First stop band for sound in a laminate of three layers

Longitudinal waves cross an infinite laminate of period 1, obeying −(p u′)′ = λ w u with λ = (2πν)². Its layers have thicknesses d = 0.2, 0.6 and 0.2, moduli p = 4, 1 and 4, and densities w = 12, 2 and 1.5. Bound the frequencies ν₁ and ν₂ at the edges of the first gap.

Bounds are rounded outwards (lower ones down, upper ones up). Percentages come from the printed numbers, and those after “at least” are rounded down.

The edges are the two lowest antiperiodic eigenvalues λⱼ = 1/xⱼ, and by Hadamard's theorem the period's transfer matrix has (2 + tr T)/4 = Π(1 − λxⱼ). A layer with r = d/p, m = wd and φ² = λrm multiplies (u, pu′) by [[cos φ, r sin φ/φ], [−λm sin φ/φ, cos φ]]. The running product T is a power series with exact rational coefficients, shown here cut short and rounded:

through layer | r | m | T₁₁ | T₁₂ | T₂₁ | T₂₂
1 | 0.05 | 2.4 | 1 − 0.06λ + 0.0006λ² | 0.05 − 0.001λ | −2.4λ + 0.048λ² | 1 − 0.06λ + 0.0006λ²
2 | 0.6 | 1.2 | 1 − 1.86λ + 0.2454λ² | 0.65 − 0.127λ | −3.6λ + 1.128λ² | 1 − 0.48λ + 0.0522λ²
3 | 0.05 | 0.3 | 1 − 2.0475λ + 0.31621λ² | 0.7 − 0.156λ | −3.9λ + 1.7138λ² | 1 − 0.6825λ + 0.094397λ²

The full, unrounded product has
(2 + tr T)/4 ≈ 1 − 0.6825 λ + 0.1026516 λ² − 0.005907375 λ³ + 0.0001813674 λ⁴ − 3.471242×10⁻⁶ λ⁵ + …

The xⱼ are the Green's operator's eigenvalues, all positive, and Newton's identities give its traces sₙ = Σ xⱼⁿ:
s₁ = Σr Σm/4 = 0.7×3.9/4 = 0.6825
s₂ ≈ 0.6825 s₁ − 0.1026516 × 2 ≈ 0.2605031
s₃ ≈ 0.6825 s₂ − 0.1026516 s₁ + 0.005907375 × 3 ≈ 0.1254558
s₄ ≈ 0.6825 s₃ − 0.1026516 s₂ + 0.005907375 s₁ − 0.0001813674 × 4 ≈ 0.06218884
s₅ ≈ 0.6825 s₄ − 0.1026516 s₃ + 0.005907375 s₂ − 0.0001813674 s₁ + 3.471242×10⁻⁶ × 5 ≈ 0.03099811

Since x₁ ≤ s₁, ν₁ ≥ 0.192 (Lyapunov, Krein). The ratio sₙ/sₙ₋₁ bounds x₁ from below, being a weighted mean of the xⱼ. Likewise the roots of (s₃ − xs₂)(s₅ − xs₄) = (s₄ − xs₃)² are Ritz values, and bound x₁ and x₂ from below. From these s₂ to s₅, x² − 0.592230x + 0.0464865 ≈ 0, so x₁ ≥ 0.49908 and x₂ ≥ 0.0931. Each leaves less of s₅ for the other: x₁⁵ + x₂⁵ ≤ s₅, with x₂ ≤ x₁, gives x₁ ≤ 0.49917 and x₂ ≤ 0.129. The exact traces confirm all four. Without rounding, in terms of ν = 1/(2π√x), and ending at other traces, against a true gap of about 0.27208 (uncertified, from the roots of 2 + tr T):

last trace | ν₁ | ν₂ | share of the gap proved
1 | ≥ 0.192 | ≥ 0.272 | none
2 | [0.222, 0.258] | ≥ 0.273 | 5.51%
3 | [0.2249, 0.2294] | ≥ 0.325 | 35.1%
4 | [0.22522, 0.22567] | [0.378, 0.697] | 56.0%
5 | [0.225266, 0.225285] | [0.447, 0.522] | 81.5%
6 | [0.2252693, 0.2252701] | [0.483, 0.502] | 94.7%
7 | [0.2252694, 0.2252696] | [0.4944, 0.4981] | 98.9%
8 | [0.2252694, 0.2252695] | [0.49679, 0.49749] | 99.8%
9 | [0.2252694, 0.2252695] | [0.49723, 0.49738] | 99.96%

Nine traces take 27 ms and forbid 0.2252695 < ν < 0.49723, a band 75% as wide as its central frequency. By their upper bounds, the two edges supply at least 73% and 15% of s₁, and 99% and 0.85% of s₃. The travel time is Σ√(rm) ≈ 0.346 + 0.849 + 0.122, so Bragg's condition gives ν ≈ 0.380, inside the gap.